Glauber dynamics of the hard-core gas on the honeycomb lattice

Every site of the honeycomb lattice (each site has 3 neighbours) has a particle (●) or none (○). A configuration's weight has a factor 0 per bond with both ends occupied and 1/2 per particle. At rate 1 each site is redrawn given the rest. Bound the generator's least nonzero decay rate Δ, for all large periodic systems whose sides are multiples of 6 cells.

All bounds and ranges are rounded outwards (lower limits down, upper ones up). The percentage width comes from the printed bounds.

Dobrushin's bound. A one-site difference between two coupled copies heals at rate 1. It spreads to a neighbour no faster than its influence, the total variation by which it changes that neighbour's law. So Δ ≥ 1 − Σ influence. Throughout, outside neighbours are treated as independent, even if shared or adjacent, which only adds cases. A site's law, as one neighbour (the partner) changes, with one row for each value of its odds:
other neighbours | odds ●:○ without the partner | P(●) if the partner is ●, ○ | influence
●● | 0:1 | 0, 0 | 0
○○ | 1:2 | 0, 1/3 | 1/3
Here 1 − (3·1/3) is 0, so it fails.

Pairs. Minus the generator is a sum H of projectors hₓ = 1 − (conditional average over site x), which commute unless adjacent, so H² ≥ H + Σ{h,h′} over bonds. Also {h,h′} ≥ −c(h + h′), with c the two sites' maximal correlation given the rest. The largest distinct values:
their odds without each other | joint weights | c²
1:2, 1:2 | [[0,1], [1,2]] | 1²/(1·3·1·3) = 1/9
So the largest c equals the largest influence, and this gains nothing on Dobrushin.

Clusters. A semidefinite program shares the products in H² among the bonds and the connected sets of k sites, so that each set's Σb{h,h′} + Σah is ≥ 0 for every boundary. Then Δ ≥ 1 − Σa, summed over the sets that contain a site.
k | shapes | boundary cases | Δ ≥ (each a constant) | Δ ≥ (each a depends on the neighbours) | unknowns in the latter | seconds
2 | 1 | 2 | none | none | 1 | 0.01
3 | 1 | 7 | 0.170 | 0.170 | 5 | 0.02
4 | 2 | 15 | 0.295 | 0.295 | 11 | 0.04
5 | 2 | 33 | 0.308 | 0.308 | 21 | 0.1
Without the positive products of non-neighbours, k = 5 gives 0.0883.

Upper bound. Δ ≤ ⟨H²⟩/⟨H⟩ for any test function. Take Σεₓuₓ, with u = 1, 0 on ●, ○ and ε alternating in sign. With dₓ = hₓuₓ, the ratio is 1 + 2Σ_bonds Re(ε*ε′)⟨dd′⟩/Σ_sites |ε|²⟨d²⟩. Each average lies between its extremes over all boundary conditions of a surrounding patch:
patch | ⟨d²⟩ | ⟨dd′⟩ | Δ ≤
6 sites (0.01 s) | 0.086 to 0.194 | 0.0151 to 0.0556 | 0.767
10 sites (0.01 s) | 0.086 to 0.144 | 0.0151 to 0.0477 | 0.686
14 sites (0.02 s) | 0.09 to 0.144 | 0.0151 to 0.028 | 0.686
20 sites (0.4 s) | 0.117 to 0.144 | 0.0189 to 0.028 | 0.607
Per cell, the last is 1 + (−6·0.0189)/(2·0.144). So 0.308 ≤ Δ ≤ 0.607, a width of 49% of the upper bound.